Testing a local energy checked on a grid for an oscillator with a non-polynomial term in three dimensions

(a) A particle in three dimensions has H = −∇² + V with V = 9r² + 1/√(1 + r²) (ħ²/2m = 1). E₀ is its lowest energy. The ground state has no node, so work among radial states. Here ∇²ψ = ψ″ + 2ψ′/r, with weight r². Put y = 1/√(1 + r²) ∈ (0, 1], so that y′ = −ry³, r² = 1/y² − 1 and V = 9/y² − 9 + y. Let C be the least value of Hξ/ξ at y = 1/3, 2/3 and 1, where ξ > 0 has −ξ′/ξ = 4ry². Prove or refute the claim E₀ ≥ C.
(b) As in (a), with V = 9r² + 4/√(1 + r²) (which becomes 9/y² − 9 + 4y) and −ξ′/ξ = r(2 + y²).
(c) As in (a), with V = 9r² + 6/√(1 + r²) (which becomes 9/y² − 9 + 6y) and −ξ′/ξ = r(1 + 2y²).

Bounds are rounded outwards (lower ones down, upper ones up), and in the proof C is rounded towards E₀. Gaps and percentages come from the rounded numbers as printed.

(a) The local energy is 9/y² − 9 + y + (4y² + 8y⁴) − (16y² − 16y⁴) = 9/y² − 9 + y − 12y² + 24y⁴, with the values
  y = 1/3: 81 − 9 + 1/3 − 4/3 + 8/27 = 1925/27
  y = 2/3: 81/4 − 9 + 2/3 − 16/3 + 128/27 = 1223/108
  y = 1: 9 − 9 + 1 − 12 + 24 = 13
so C = 1223/108 > 11.324. But at y = 3/4 it is 16 − 9 + 3/4 − 27/4 + 243/32 = 275/32, which is lower, so Barta's inequality with ξ does not give C.

Take ψ = φ = y⁵, so that ψ′/φ = −5ry². Averaging over the normalized φ², ⟨yⁿ⁺²⟩/⟨yⁿ⟩ = (n + 7)/(n + 10) and ⟨y⟩ = 4096/(1575π) (a ratio of beta functions), so ⟨1/y²⟩ = 8/5, ⟨y⟩ = 4096/(1575π), ⟨y²⟩ = 7/10 and ⟨y⁴⟩ = 21/40. Then
  kinetic = ⟨25y² − 25y⁴⟩ = 35/2 − 105/8 = 35/8
  potential = ⟨9/y² − 9 + y⟩ = 72/5 − 9 + 4096/(1575π) = 27/5 + 4096/(1575π)
and E₀ ≤ 35/8 + 27/5 + 4096/(1575π) < 10.603. That is less than C, so the claim is false.

A valid lower bound. For real W(r), integrating ‖ψ′ + Wψ‖² by parts gives H = A†A + U, with A = d/dr + W and U = V + div W − W², where div W = W′ + 2W/r. As A†A ≥ 0, E₀ ≥ inf U, and a number lies under U if the difference can be written with no negative term. With W = ar, U = (9 − a²)/y² + a² + 3a − 9 + y, and inf U is largest near a = 2.95. For W = 59r/20,
  div W = 177/20 and W² = 3481/(400y²) − 3481/400
  U = 119/(400y²) + 3421/400 + y
  y²(U − 157/16) = 119/400 − 63y²/50 + y³ = (y − 17/20)²(5/16 + y) + (51/400)(y − 3/4)² ≥ 0
so E₀ ≥ 157/16 > 9.812.

So 9.812 ≤ E₀ ≤ 10.603, a gap of 9.0% of the zero-point energy (8.83). Numerically (uncertified) E₀ ≈ 9.8346. On the same scale the lower bound misses it by 0.26%, and the upper by 8.7%. C ≈ 11.3241 lies above the numerical E₀ by 17% of that scale.

(b) The local energy is 9/y² − 9 + 4y + (6 + y² + 2y⁴) − (4/y² − 3y² − y⁴) = 5/y² − 3 + 4y + 4y² + 3y⁴, with the values
  y = 1/3: 45 − 3 + 4/3 + 4/9 + 1/27 = 1183/27
  y = 2/3: 45/4 − 3 + 8/3 + 16/9 + 16/27 = 1435/108
  y = 1: 5 − 3 + 4 + 4 + 3 = 13
so C = 13. But at y = 3/4 it is 80/9 − 3 + 3 + 9/4 + 243/256 = 27851/2304, which is lower, so Barta's inequality with ξ does not give C.

Take ψ = φ = y^(11/2), so that ψ′/φ = −11ry²/2. Averaging over the normalized φ², ⟨yⁿ⁺²⟩/⟨yⁿ⟩ = (n + 8)/(n + 11) and ⟨y⟩ = 2205π/8192 (a ratio of beta functions), so ⟨1/y²⟩ = 3/2, ⟨y⟩ = 2205π/8192, ⟨y²⟩ = 8/11 and ⟨y⁴⟩ = 80/143. Then
  kinetic = ⟨121y²/4 − 121y⁴/4⟩ = 22 − 220/13 = 66/13
  potential = ⟨9/y² − 9 + 4y⟩ = 27/2 − 9 + 2205π/2048 = 9/2 + 2205π/2048
and E₀ ≤ 66/13 + 9/2 + 2205π/2048 < 12.960. That is less than C, so the claim is false.

A valid lower bound. With W = ar, U = (9 − a²)/y² + a² + 3a − 9 + 4y, and inf U is largest near a = 2.82. For W = 14r/5,
  div W = 42/5 and W² = 196/(25y²) − 196/25
  U = 29/(25y²) + 181/25 + 4y
  y²(U − 306/25) = 29/25 − 5y² + 4y³ = (y − 5/6)²(5/3 + 4y) + 7/2700 ≥ 0
so E₀ ≥ 306/25 = 12.24.

So 12.240 ≤ E₀ ≤ 12.960, a gap of 8.6% of the zero-point energy (8.33). Numerically (uncertified) E₀ ≈ 12.3291. On the same scale the lower bound misses it by 1.1%, and the upper by 7.6%. C = 13 lies above the numerical E₀ by 8.1% of that scale.

(c) The local energy is 9/y² − 9 + 6y + (3 + 2y² + 4y⁴) − (1/y² + 3 − 4y⁴) = 8/y² − 9 + 6y + 2y² + 8y⁴, with the values
  y = 1/3: 72 − 9 + 2 + 2/9 + 8/81 = 5291/81
  y = 2/3: 18 − 9 + 4 + 8/9 + 128/81 = 1253/81
  y = 1: 8 − 9 + 6 + 2 + 8 = 15
so C = 15. But at y = 3/4 it is 128/9 − 9 + 9/2 + 9/8 + 81/32 = 3853/288, which is lower, so Barta's inequality with ξ does not give C.

Take ψ = φ = y⁵, so that ψ′/φ = −5ry². Averaging over the normalized φ², ⟨yⁿ⁺²⟩/⟨yⁿ⟩ = (n + 7)/(n + 10) and ⟨y⟩ = 4096/(1575π) (a ratio of beta functions), so ⟨1/y²⟩ = 8/5, ⟨y⟩ = 4096/(1575π), ⟨y²⟩ = 7/10 and ⟨y⁴⟩ = 21/40. Then
  kinetic = ⟨25y² − 25y⁴⟩ = 35/2 − 105/8 = 35/8
  potential = ⟨9/y² − 9 + 6y⟩ = 72/5 − 9 + 8192/(525π) = 27/5 + 8192/(525π)
and E₀ ≤ 35/8 + 27/5 + 8192/(525π) < 14.75. That is less than C, so the claim is false.

A valid lower bound. With W = ar, U = (9 − a²)/y² + a² + 3a − 9 + 6y, and inf U is largest near a = 2.73. For W = 27r/10,
  div W = 81/10 and W² = 729/(100y²) − 729/100
  U = 171/(100y²) + 639/100 + 6y
  y²(U − 277/20) = 171/100 − 373y²/50 + 6y³ = (y − 5/6)²(77/50 + 6y) + (y − 4/5)² + 1/1800 ≥ 0
so E₀ ≥ 277/20 = 13.85.

So 13.85 ≤ E₀ ≤ 14.75, a gap of 11% of the zero-point energy (7.98). Numerically (uncertified) E₀ ≈ 13.984. On the same scale the lower bound misses it by 1.7%, and the upper by 9.6%. C = 15 lies above the numerical E₀ by 13% of that scale.